Ising model on the rectangular lattice, with J₁, J₂, J₄, W₁, W₂ and h

The infinite rectangular lattice consists of the integer points (x, y), with metric R² = x² + 2y². Each site has a spin σ = ±1, and H = Σ J σᵢσⱼ + Σ W σᵢσⱼσₖ − Σ h σᵢ, counting each pair once, with couplings labelled by symmetry class. W₁ acts on every image of the right triangle (0,0), (1,0), (0,1) (4 per site). W₂ acts on every image of the straight row (0,0), (1,0), (2,0) (1 per site).

class | R² | example | pairs per site
1 | 1 | (0,0) to (1,0) | 1
2 | 2 | (0,0) to (0,1) | 1
4 | 4 | (0,0) to (2,0) | 1

Bound the ground-state energy per site, E₀, for (J₁, J₂, J₄, W₁, W₂, h) = (8, 1, −3, 2, −1, 12), (−6, 3, 1, 2, −2, 7), (4, −1, 2, 1, −1, 4), (5, −1, 1, 2, 1, 7) and (−5, 5, 5, 1, −2, 20).

With spatial averages M = ⟨σ⟩, C = ⟨σᵢσⱼ⟩ and T = ⟨σᵢσⱼσₖ⟩, the energy per site is E = J₁C₁ + J₂C₂ + J₄C₄ + 4W₁T₁ + W₂T₂ − hM. An inequality that holds in every state of a small cluster can be averaged over all the cluster's symmetry images. That makes it a linear constraint on these moments in any configuration, periodic or not. Below, a, b, c, … are the values on a cluster's sites, in order, and brackets give the classes of their pairs. Each step adds a constraint that the last optimum violates, and minimizes E again. The steps were picked from a wider search, with the final certificate known.

For (8, 1, −3, 2, −1, 12), E = −12M + 8C₁ + C₂ − 3C₄ + 8T₁ − T₂. Term by term, E ≥ −33 at the moments (M, C₁, C₂, C₄, T₁, T₂) = (1, −1, −1, 1, −1, 1).
On the pair a (0,0), b (1,0) [in class 1], L₁ = ⟨(1−a)(1−b)⟩ = 1 − 2M + C₁ ≥ 0. It was −2 at the last optimum; now linear programming gives E ≥ −21 at (0, −1, −1, 1, −1, 1).
On the right triangle a (0,0), b (1,0), c (0,1) [ab in class 1; abc in T₁], ⟨(1−a)(1−b)(1+c) + (1+a)(1+b)(1+c)⟩ = 2 + 2M + 2C₁ + 2T₁, so L₂ = 1 + M + C₁ + T₁ ≥ 0. It was −1; now E ≥ −59/3 at (1/3, −1/3, −1, 1, −1, 1).
On (0,0), (0,1) [in class 2], L₃ = ⟨(1−a)(1−b)⟩ = 1 − 2M + C₂ ≥ 0. It was −2/3; now E ≥ −19 at (1/3, −1/3, −1/3, 1, −1, 1).
On (0,0), (1,0), (2,0) [ac in class 4; abc in T₂], ⟨(1−a)(1+b)(1+c) + (1+a)(1+b)(1−c)⟩ = 2 + 2M − 2C₄ − 2T₂, so L₄ = 1 + M − C₄ − T₂ ≥ 0. It was −2/3; now E ≥ −55/3 at (1/3, −1/3, −1/3, 1, −1, 1/3).
On the rectangle a (0,0), b (1,0), c (0,1), d (1,1), add these lines, whose means follow the arrows:
  ab + cd → 2C₁
  abc + abd + acd + bcd → 4T₁
Over 2⁴ states the least sum is −2, so L₅ = 1 + C₁ + 2T₁ ≥ 0. It was −4/3; now E ≥ −15 at (1, 1, 1, 1, −1, 1).
On the sites of L₂, ⟨(1−a)(1+b)(1−c) + (1+a)(1−b)(1−c)⟩ = 2 − 2M − 2C₁ + 2T₁, so L₆ = 1 − M − C₁ + T₁ ≥ 0. It was −2; now E ≥ −27/2 at (1/2, 0, 0, 1, −1/2, 1/2).
The certificate is E + 27/2 = (41/8)L₁ + L₃ + L₄ + (29/8)L₅ + (3/4)L₆ + 2(1 − C₄), in which no term is negative. From above, a search of periodic cells suggests σ = −1 only where 2x + y ≡ 0 mod 4 (4-site cell). Per cell 2 of 4, 2 of 4 and 0 of 4 pairs are antiparallel, which matches the optimum, so E₀ = −27/2.
Relative to the ordering energy (a uniformly random configuration’s energy minus this one’s), 27/2, the gap went 144%, 56%, 46%, 41%, 36%, 11%, 0, and dropping one constraint reopens it to 70% (L₁), 7.4% (L₃), 3.7% (L₄), 36% (L₅) or 11% (L₆). For general couplings the multipliers are (2J₁ − 6J₂ − 4W₁ − 3W₂ + 3h)/8 on L₁, J₂ on L₃, −W₂ on L₄, (2J₁ + 2J₂ + 12W₁ + W₂ − h)/8 on L₅, (4W₁ + h − 2J₁ − 2J₂ − W₂)/4 on L₆ and W₂ − J₄ on (1 − C₄). Varying h alone, the proof holds for 9 ≤ h ≤ 41. Below 9 the structure is beaten by σ = −1 only where x + y ≡ 0 mod 2 (2-site cell), with moments (0, −1, −1, 1, 0, 0). Above 41 it is beaten by σ = +1 everywhere, with moments (1, 1, 1, 1, 1, 1).

For (−6, 3, 1, 2, −2, 7), E = −7M − 6C₁ + 3C₂ + C₄ + 8T₁ − 2T₂. With L₁ to L₆, E ≥ −40/3 at (0, 1/3, −1, −1, −2/3, 1).
On (0,0), (1,0), (2,0) [ab, bc in class 1; ac in 4], ⟨(a−b+c)²⟩ = 3 − 4C₁ + 2C₄ ≥ 1, as the sum is odd, so L₇ = 1 − 2C₁ + C₄ ≥ 0. It was −2/3; now E ≥ −38/3 at (0, 1/3, −1, −1/3, −2/3, 1).
On (0,0), (1,0), (0,1) [ac in class 2; abc in T₁], ⟨(1−a)(1+b)(1−c) + (1+a)(1+b)(1+c)⟩ = 2 + 2M + 2C₂ + 2T₁, so L₈ = 1 + M + C₂ + T₁ ≥ 0. It was −2/3; now E ≥ −59/5 at (1/5, 1/5, −3/5, −3/5, −3/5, 1).
On (0,0), (1,0), (2,0) [ab, bc in 1; ac in 4; abc in T₂], L₉ = ⟨(1−a)(1−b)(1−c)⟩ = 1 − 3M + 2C₁ + C₄ − T₂ ≥ 0. It was −4/5; now E ≥ −217/19 at (3/19, 7/19, −13/19, −5/19, −9/19, 1).
On the sites of L₉, L₁₀ = ⟨(1+a)(1−b)(1+c)⟩ = 1 + M − 2C₁ + C₄ − T₂ ≥ 0. It was −16/19; now E ≥ −11 at (1/5, 1/5, −3/5, 1/5, −3/5, 1).
On the sites of L₅, add:
  ac + bd → 2C₂
  abc + abd + acd + bcd → 4T₁
Over 2⁴ states the least sum is −2, so L₁₁ = 1 + C₂ + 2T₁ ≥ 0. It was −4/5; now E ≥ −29/3 at (1/3, 1/3, −1/3, 1/3, −1/3, 1).
The certificate is E + 29/3 = (4/3)L₃ + (14/3)L₆ + (1/6)L₉ + (5/6)L₁₀ + (5/3)L₁₁ + (1 − T₂). Take σ = −1 only where 2x + 3y ≡ 0, 2 mod 6 (6-site cell). Per cell 2 of 6, 4 of 6 and 2 of 6 pairs are antiparallel, which matches the optimum, so E₀ = −29/3.
Relative to the ordering energy, 29/3, the gap went 38%, 31%, 22%, 18%, 14%, 0, and dropping one constraint reopens it to 14% (L₃), 97% (L₆), 3.4% (L₉), 6.3% (L₁₀) or 14% (L₁₁). The simpler choice of σ = −1 only where 2x + y ≡ 0 mod 4 (4-site cell) has moments (1/2, 0, 0, 1, −1/2, 1/2), so the certificate's nonzero terms are L₁₀ = 2 and 1 − T₂ = 1/2, and it lies (5/6)·2 + 1/2 = 13/6 above the lower bound.

For (4, −1, 2, 1, −1, 4), E = −4M + 4C₁ − C₂ + 2C₄ + 4T₁ − T₂. With L₁ to L₁₁, E ≥ −16/3 at (1/3, 0, 1, −1, −1/2, −1).
On (0,0), (2,0) [in class 4], L₁₂ = ⟨(1−a)(1−b)⟩ = 1 − 2M + C₄ ≥ 0. It was −2/3; now E ≥ −5 at (0, −1/2, 1, −1, −1/4, −1).
On the sites of L₇, (a+b+c)² ≥ 1 gives L₁₃ = 1 + 2C₁ + C₄ ≥ 0. It was −1, but (0, 0, 1, −1, −1/2, 0) still reaches −5.
On the sites of L₈, ⟨(1−a)(1−b)(1+c) + (1+a)(1−b)(1−c)⟩ = 2 − 2M − 2C₂ + 2T₁, so L₁₄ = 1 − M − C₂ + T₁ ≥ 0. It was −1/2; now E ≥ −9/2 at (0, 0, 1/2, −1, −1/2, 0).
On a (−1,0), b (0,0), c (1,0), d (0,1), add:
  ac → C₄
  abd + bcd → 2T₁
Over 2⁴ states the least sum is −1, so L₁₅ = 1 + C₄ + 2T₁ ≥ 0. It was −1; now E ≥ −4 at (1/3, −1/3, 1/3, −1/3, −1/3, −1).
The certificate is E + 4 = L₅ + L₉ + (1/2)L₁₃ + L₁₄ + (1/2)L₁₅. Take σ = +1 only where x ≡ 0 mod 3 (3-site cell). Per cell 2 of 3, 0 of 3 and 2 of 3 pairs are antiparallel, and the moments are (−1/3, −1/3, 1, −1/3, −1/3, 1), so E₀ = −4.
Relative to the ordering energy, 4, the gap went 33%, 25%, 25%, 13%, 0, and dropping one constraint reopens it to 20% (L₅), 50% (L₉), 17% (L₁₃), 17% (L₁₄) or 13% (L₁₅). The simpler choice of σ = −1 only where x ≡ 0 mod 2 (2-site cell) has moments (0, −1, 1, 1, 0, 0), so the certificate's nonzero term is L₁₅ = 2, and it lies (1/2)·2 = 1 above the lower bound.

For (5, −1, 1, 2, 1, 7), E = −7M + 5C₁ − C₂ + C₄ + 8T₁ + T₂. With L₁ to L₁₅, E ≥ −17/2 at (1/2, 0, 0, 0, −1/2, −1).
On the sites of L₁₅, add:
  2d − (a + b + c) → −M
  ab + bc → 2C₁
  −2bd → −2C₂
  ac → C₄
  2(abd + bcd) → 4T₁
  abc → T₂
Over 2⁴ states the least sum is −3, so L₁₆ = 3 − M + 2C₁ − 2C₂ + C₄ + 4T₁ + T₂ ≥ 0. It was −1/2; now E ≥ −8 at (1/2, 0, 0, 0, −1/2, −1/2).
The certificate is E + 8 = (7/4)L₁ + L₃ + (7/4)L₅ + (1/2)L₆ + L₁₆. Take σ = −1 only where x + 2y ≡ 0 mod 4 (4-site cell). Per cell 2 of 4, 2 of 4 and 2 of 4 pairs are antiparallel, which matches the optimum, so E₀ = −8.
Relative to the ordering energy, 8, the gap went 6.3%, 0, and dropping one constraint reopens it to 13% (L₁), 2.5% (L₅) or 6.3% (L₁₆). Dropping just L₃ or L₆ costs nothing. For general couplings the multipliers are (2J₁ − 6J₂ − 6J₄ − 4W₁ − 9W₂ + 3h)/8 on L₁, J₂ + 2W₂ on L₃, (2J₁ + 2J₂ + 2J₄ + 12W₁ − 13W₂ − h)/8 on L₅, (4W₁ + h − 2J₁ − 2J₂ − 2J₄ − 3W₂)/4 on L₆, J₄ − W₂ on L₁₂ and W₂ on L₁₆. Varying h alone, the proof holds for 5 ≤ h ≤ 21. Below 5 the structure is beaten by σ = −1 only where x − y ≡ 0 mod 3 (3-site cell), with moments (1/3, −1/3, −1/3, −1/3, −1/3, −1).

For (−5, 5, 5, 1, −2, 20), E = −20M − 5C₁ + 5C₂ + 5C₄ + 4T₁ − 2T₂. With L₁ to L₁₆, E ≥ −41/3 at (1/3, 1/3, −1/3, −1/3, −1/3, 1/3).
The certificate is E + 41/3 = (29/6)L₃ + (11/3)L₆ + (2/3)L₉ + (4/3)L₁₀ + (1/6)L₁₁ + 3L₁₂. Take σ = −1 only where x + 3y ≡ 0, 1 mod 6 (6-site cell). Per cell 2 of 6, 4 of 6 and 4 of 6 pairs are antiparallel, which matches the optimum, so E₀ = −41/3.
Relative to the ordering energy, 41/3, dropping one constraint reopens the gap to 68% (L₃), 13% (L₆), 5.6% (L₉) or 0.98% (L₁₂). Dropping just L₁₀ or L₁₁ costs nothing. As C₂ = −1/3 + (2/3)L₃ − (2/3)L₆ − (1/6)L₉ + (1/6)L₁₀ + (1/3)L₁₁, any configuration within ε of E₀ has −1/3 − (1/4)ε ≤ C₂ ≤ −1/3 + 2ε.

The searches whose results were kept took 0.8 s.